A ground-state mean from energy bounds: a compass model in a field on an infinite chain of corner-sharing tetrahedra

Each site has a spin ½ with Pauli matrices X, Y, Z, and a string is a product of these. H is the sum of h over all shifts of the site numbers by multiples of 3. Its ground-state energy is e₀ for each copy of h. Enclose ⟨O⟩ in any ground state that those shifts leave unchanged, for
  (a) h = −Z₁Z₂ − Z₁Z₃ − X₁X₄ + X₂X₃ + Y₂Y₄ + X₃X₄ − 2Z₁ − 2Z₂ − 2Z₃
    O = X₁X₄ − X₂X₃ − X₃X₄
  (b) h = −Y₁Y₂ − 3X₁X₃ − 2Z₁Z₄ − Z₂Z₃ − Y₂Y₄ − 3X₃X₄ − X₁ − 2X₂ − 2X₃
    O = Y₁Y₂ + Y₂Y₄

Bounds are rounded outwards (lower ones down, upper ones up). Percentages come from the rounded numbers as printed.

(a) For an upper bound, start from the state with Z₁ = Z₂ = Z₃ = 1, repeated every three sites. With c = cos θ and s = sin θ, U = exp(iθG/2) has U†PU = cP + i·sPG if P anticommutes with G. Apply U, with all its repeats, in turn for
  G = Y₂X₃, c₁ = 40/41, s₁ = 9/41
  G = X₂Y₄, c₂ = 40/41, s₂ = −9/41
Only products of the fixed strings have nonzero means in the starting state, so ⟨Z₁Z₂⟩ = c₁c₂² = 64000/68921, ⟨Z₁Z₃⟩ = ⟨Z₂⟩ = c₁c₂ = 1600/1681, ⟨X₁X₄⟩ = 0, ⟨X₂X₃⟩ = −s₁ = −9/41, ⟨Y₂Y₄⟩ = c₁s₂ = −360/1681, ⟨X₃X₄⟩ = s₁s₂ = −81/1681, ⟨Z₁⟩ = c₂ = 40/41, ⟨Z₃⟩ = c₁ = 40/41. This gives ⟨h⟩ = −64000/68921 − 1600/1681 − 9/41 − 360/1681 − 81/1681 − 2·(40/41) − 2·(1600/1681) − 2·(40/41) ≤ −8.1683.

From here on, consider only states that H's shifts leave unchanged, so that a string and its shifts have the same mean. If K = h + λO has ⟨K⟩ ≥ L in every such state, then in a ground state λ⟨O⟩ is at least L minus the trial energy.

For λ = 1, K = −Z₁Z₂ − Z₁Z₃ + Y₂Y₄ − 2Z₁ − 2Z₂ − 2Z₃. On any set of mutually anticommuting strings P, Σ⟨P⟩² ≤ 1, because the operator Σ⟨P⟩P has the mean Σ⟨P⟩² and squares to that same number. These inequalities can be added with weights. The weighted sets
  2 × {Z₃}
  1 × {Z₁Z₂, Y₂Y₄}
  2 × {Y₂Y₄, Z₂}
  2 × {Y₂Y₄, Z₄}
  1 × {Y₂Y₄, Z₄Z₆}
add up to ⟨Z₁Z₂⟩² + ⟨Z₁Z₃⟩² + 6⟨Y₂Y₄⟩² + 2⟨Z₁⟩² + 2⟨Z₂⟩² + 2⟨Z₃⟩² ≤ 8. By Cauchy–Schwarz, with each squared coupling divided by its coefficient in that sum,
  ⟨K⟩² ≤ 8·(1 + 1 + 1/6 + 4/2 + 4/2 + 4/2) = 196/3,
so ⟨O⟩ ≥ (−√(196/3) + 8.1683) ≥ 0.085.

For λ = −1, K = −Z₁Z₂ − Z₁Z₃ − 2X₁X₄ + 2X₂X₃ + Y₂Y₄ + 2X₃X₄ − 2Z₁ − 2Z₂ − 2Z₃. The weighted sets
  2 × {X₂X₃, Z₃}
  4 × {X₃X₄, Z₃}
  3 × {Z₁Z₂, X₁X₄, Y₂Y₄}
  6 × {X₂X₃, Y₂Y₄, Z₂}
  2 × {X₁X₄, Y₂Y₄, Z₄}
  4 × {Y₂Y₄, X₃X₄, Z₄}
  3 × {X₁X₄, Y₂Y₄, Z₄Z₆}
add up to 3⟨Z₁Z₂⟩² + 3⟨Z₁Z₃⟩² + 8⟨X₁X₄⟩² + 8⟨X₂X₃⟩² + 18⟨Y₂Y₄⟩² + 8⟨X₃X₄⟩² + 6⟨Z₁⟩² + 6⟨Z₂⟩² + 6⟨Z₃⟩² ≤ 24. By Cauchy–Schwarz,
  ⟨K⟩² ≤ 24·(1/3 + 1/3 + 4/8 + 4/8 + 1/18 + 4/8 + 4/6 + 4/6 + 4/6) = 304/3,
so ⟨O⟩ ≤ (√(304/3) − 8.1683) ≤ 1.899.

Hence 0.085 ≤ ⟨O⟩ ≤ 1.899, which is 30% of [−3, 3]. Numerically (uncertified, on a ring of 12 sites) ⟨O⟩ ≈ 0.470.

(b) For an upper bound, take the state (unnormalized, with Z = 1 on ↑), repeated every three sites:
  6|↑↑↑⟩ + 7|↑↑↓⟩ + 6|↑↓↑⟩ + 6|↑↓↓⟩ + 6|↓↑↑⟩ + 6|↓↑↓⟩ + 7|↓↓↑⟩ + 6|↓↓↓⟩ on sites 2, 3 and 4, with ⟨X₂⟩ = ⟨X₃⟩ = ⟨X₄⟩ = ⟨X₃X₄⟩ = 156/157, ⟨Y₂⟩ = ⟨Y₄⟩ = ⟨Z₄⟩ = 0, ⟨Y₂Y₄⟩ = 12/157, ⟨Z₂Z₃⟩ = 13/157
A term's mean is the product of its parts' means in the blocks. This gives ⟨h⟩ = −3·(156/157)·(156/157) − 13/157 − 12/157 − 3·(156/157) − 156/157 − 2·(156/157) − 2·(156/157) ≤ −11.0701.

For λ = 3/2, K = (1/2)Y₁Y₂ − 3X₁X₃ − 2Z₁Z₄ − Z₂Z₃ + (1/2)Y₂Y₄ − 3X₃X₄ − X₁ − 2X₂ − 2X₃. The weighted sets
  3 × {Y₁Y₂, Z₂Z₃, X₂}
  4 × {Z₂Z₃, X₃}
  6 × {Y₁Y₂, X₁X₃, Z₁Z₄}
  1 × {Z₂Z₃, Y₂Y₄, X₂}
  2 × {Z₁Z₄, Y₂Y₄, X₄}
  6 × {Z₁Z₄, Y₂Y₄, X₃X₄}
add up to 9⟨Y₁Y₂⟩² + 6⟨X₁X₃⟩² + 14⟨Z₁Z₄⟩² + 8⟨Z₂Z₃⟩² + 9⟨Y₂Y₄⟩² + 6⟨X₃X₄⟩² + 2⟨X₁⟩² + 4⟨X₂⟩² + 4⟨X₃⟩² ≤ 22. By Cauchy–Schwarz,
  ⟨K⟩² ≤ 22·((1/4)/9 + 9/6 + 4/14 + 1/8 + (1/4)/9 + 9/6 + 1/2 + 4/4 + 4/4) = 33077/252,
so ⟨O⟩ ≥ (−√(33077/252) + 11.0701)/(3/2) ≥ −0.258.

For λ = −2, K = −3Y₁Y₂ − 3X₁X₃ − 2Z₁Z₄ − Z₂Z₃ − 3Y₂Y₄ − 3X₃X₄ − X₁ − 2X₂ − 2X₃. The weighted sets
  3 × {Y₁Y₂, Z₂Z₃, X₂}
  3 × {Z₂Z₃, X₃}
  6 × {Y₁Y₂, X₁X₃, Z₁Z₄}
  1 × {Z₂Z₃, Y₂Y₄, X₂}
  2 × {Z₁Z₄, Y₂Y₄, X₄}
  6 × {Z₁Z₄, Y₂Y₄, X₃X₄}
add up to 9⟨Y₁Y₂⟩² + 6⟨X₁X₃⟩² + 14⟨Z₁Z₄⟩² + 7⟨Z₂Z₃⟩² + 9⟨Y₂Y₄⟩² + 6⟨X₃X₄⟩² + 2⟨X₁⟩² + 4⟨X₂⟩² + 3⟨X₃⟩² ≤ 21. By Cauchy–Schwarz,
  ⟨K⟩² ≤ 21·(9/9 + 9/6 + 4/14 + 1/7 + 9/9 + 9/6 + 1/2 + 4/4 + 4/3) = 347/2,
so ⟨O⟩ ≤ (√(347/2) − 11.0701)/2 ≤ 1.051.

Hence −0.258 ≤ ⟨O⟩ ≤ 1.051, which is 33% of [−2, 2]. Numerically ⟨O⟩ ≈ 0.213.